Order of two Bloch levels at Γ in a hexagonal lattice with space group P6cc

A particle in the infinite continuum has H = −∇² + V, with

V = 2.5 C₁ − 1.5 C₂
C₁ = [cos(2x − y) + cos(x − 2y) + cos(x + y)] sin 2z
C₂ = [cos(3x − 2y) − cos(3x − y) − cos(2x − 3y) + cos(2x + y) + cos(x − 3y) − cos(x + 2y)] cos z

The coordinates are the phases bᵢ·r of the cell's reciprocal basis, so ∇² = ∂x² + ∂x∂y + ∂y² + 0.5∂z², with energies in units of ħ²b₁²/2m. Reciprocal vectors G = (h, j, l) have integer entries, and |G|² = h² + hj + j² + 0.5l².

At Bloch vector k = (0, 0, 0), sector A is even under (x, y, z) → (−y, −x, z + π), and odd under (−x, −x + y, z + π). Sector B is even under (y, x, z + π) and (x, x − y, z + π). Bound their lowest levels, E_A and E_B, and Δ = E_B − E_A.

Bounds are rounded outwards (lower ones down, upper ones up), and each term in a sum's upper bound is rounded up. Percentages, and bounds on Δ for this V, come from the printed numbers.

Term by term V ≥ −(2.5×3 + 1.5×6) = −16.5, and subdividing the cell proves V ≥ v = −7.51.

Sector A has symmetrized waves of kinetic energy 1, 3, 3, …, of which eight are needed.

function | kinetic energy t | mean square
f₁ = sin x − sin y − sin(x − y) | 1 | 3/2
f₂ = [sin x − sin y − sin(x − y)] sin 2z | 3 | 3/4
f₃ = [sin(2x − y) − sin(x − 2y) − sin(x + y)] cos z | 3.5 | 3/4
f₄ = [sin 2x − sin 2y − sin(2x − 2y)] sin 2z | 6 | 3/4
f₅ = [sin(3x − 2y) + sin(3x − y) − sin(2x − 3y) − sin(2x + y) − sin(x − 3y) − sin(x + 2y)] cos z | 7.5 | 3/2
f₆ = [sin(3x − 2y) − sin(3x − y) + sin(2x − 3y) − sin(2x + y) − sin(x − 3y) + sin(x + 2y)] sin 2z | 9 | 3/2
f₇ = [sin(4x − 2y) − sin(2x − 4y) − sin(2x + 2y)] cos z | 12.5 | 3/4
f₈ = [sin(4x − 3y) + sin(4x − y) − sin(3x − 4y) − sin(3x + y) − sin(x − 4y) − sin(x + 3y)] cos z | 13.5 | 3/2

C₁f₁ = f₂ − f₄ − (1/2) f₆
C₂f₁ = f₃ − (1/2) f₅ + f₇ − (1/2) f₈
Vf₁ = 2.5 f₂ − 1.5 f₃ − 2.5 f₄ + 0.75 f₅ − 1.25 f₆ − 1.5 f₇ + 0.75 f₈

So f₁ has energy θ = 1, and squared couplings (after normalization) w₂ = 2.5²/2 = 3.125, w₃ = 1.5²/2 = 1.125, w₄ = 2.5²/2 = 3.125, w₅ = 0.75² = 0.5625, w₆ = 1.25² = 1.5625, w₇ = 1.5²/2 = 1.125 and w₈ = 0.75² = 0.5625. W = V − v is nonnegative with mean 7.51 in f₁, so Cauchy–Schwarz gives W ≥ |Wf₁⟩⟨Wf₁|/⟨f₁, Wf₁⟩ (Aronszajn). This rank-one term lifts the lowest level of −∇² + v from −6.51 to at least E, for any E between that and the next level, −4.51, at which Σ w/(t + v − E) ≤ 7.51²/(E + 6.51) − 7.51. At E = −4.67 the left side is 3.125/0.16 + 1.125/0.66 + 3.125/3.16 + 0.5625/4.66 + 1.5625/6.16 + 1.125/9.66 + 0.5625/10.66 ≤ 19.532 + 1.705 + 0.989 + 0.121 + 0.254 + 0.117 + 0.053 = 22.771 and the right is at least 23.142, so E_A ≥ −4.67. V averages 0 in f₂, so f₁ + u f₂ has energy (1 + 2.5 u + 1.5 u²)/(1 + 0.5 u²), and u = −0.82 gives E_A ≤ −0.03.

Sector B starts at t = 0, 1, 2, …, of which three are needed.

function | t | mean square
g₁ = 1 | 0 | 1
g₂ = [cos(2x − y) + cos(x − 2y) + cos(x + y)] sin 2z | 5 | 3/4
g₃ = [cos(3x − 2y) − cos(3x − y) − cos(2x − 3y) + cos(2x + y) + cos(x − 3y) − cos(x + 2y)] cos z | 7.5 | 3/2

C₁g₁ = g₂
C₂g₁ = g₃
Vg₁ = 2.5 g₂ − 1.5 g₃

Here θ = 0, and w₂ = 2.5²×(3/4) = 4.6875 and w₃ = 1.5²×(3/2) = 3.375. Now W has mean 7.51, and E = −6.52 lies between −7.51 and −6.51. The sum is 4.6875/4.01 + 3.375/6.51 ≤ 1.169 + 0.519 = 1.688, against 7.51²/0.99 − 7.51 ≥ 49.459, so E_B ≥ −6.52. V averages 0 in g₂, so g₁ + u g₂ has energy (3.75 u + 3.75 u²)/(1 + 0.75 u²), and u = −0.43 gives E_B ≤ −0.80.

So far −6.49 ≤ Δ ≤ 3.87, which leaves the order open. Now let P project on a sector's n functions of least kinetic energy, listed above or not. Ritz's upper bound ignores the rest. Schur's lower bound keeps the couplings to them, but lowers V to −7.51 among them. Aronszajn's lowers W = V + 7.51 ≥ 0 to WP(PWP)⁻¹PW, and also bounds the second level, which Temple's inequality needs.

sector | n | Ritz (upper) | Schur | Aronszajn | Temple | (upper − best lower)/splitting | time
A | 1 | 1.00 | −5.28 | −4.67 | no bound | 2765% | 4 ms
A | 3 | −0.03 | −4.56 | −4.12 | no bound | 1994% | 4 ms
A | 8 | −0.68 | −2.34 | −1.89 | no bound | 590% | 5 ms
A | 18 | −1.06 | −1.49 | −1.43 | −3.76 | 180% | 6 ms
A | 40 | −1.254 | −1.296 | −1.292 | −1.669 | 19% | 10 ms
A | 88 | −1.2804 | −1.2833 | −1.2832 | −1.3285 | 1.4% | 24 ms
A | 197 | −1.282674 | −1.282705 | −1.282704 | −1.283576 | 0.015% | 86 ms
A | 291 | −1.2826989 | −1.2827004 | −1.2827004 | −1.2827548 | 0.00073% | 0.2 s
B | 1 | 0.00 | −6.52 | −6.52 | no bound | 3179% | 5 ms
B | 4 | 0.00 | −5.24 | −4.66 | no bound | 2272% | 4 ms
B | 10 | −0.99 | −2.99 | −2.48 | no bound | 727% | 5 ms
B | 22 | −1.35 | −1.65 | −1.58 | −13.46 | 112% | 6 ms
B | 49 | −1.460 | −1.501 | −1.498 | −3.369 | 19% | 16 ms
B | 109 | −1.48720 | −1.48792 | −1.48789 | −1.55009 | 0.34% | 45 ms
B | 241 | −1.4877789 | −1.4877874 | −1.4877873 | −1.4890427 | 0.0041% | 0.2 s

Hence −0.2050884 ≤ Δ ≤ −0.2050785, and B is lower.

First-order perturbation theory gives Δ = −1. Second order gives 1 − 3.125/2 − 1.125/2.5 − 3.125/5 − 0.5625/6.5 − 1.5625/8 − 1.125/11.5 − 0.5625/12.5 ≈ −2.062 for A, which is provably too low, by about 380% of |Δ|. For B it gives 0 − 4.6875/5 − 3.375/7.5 ≈ −1.388, which is provably too high, by about 49% of |Δ|.

With λV in place of V, the two unrounded second-order sums predict Δ ≈ −1 + 1.675 λ².

λ | predicted | certified Δ
−1 | 0.675 | [−0.206, −0.205]
0.25 | −0.895 | [−0.902, −0.901]
0.5 | −0.581 | [−0.668, −0.667]
1 | 0.675 | [−0.206, −0.205]
2 | 5.70 | [−0.00950, −0.00936]
4 | 25.8 | [−0.0026, 0.0025]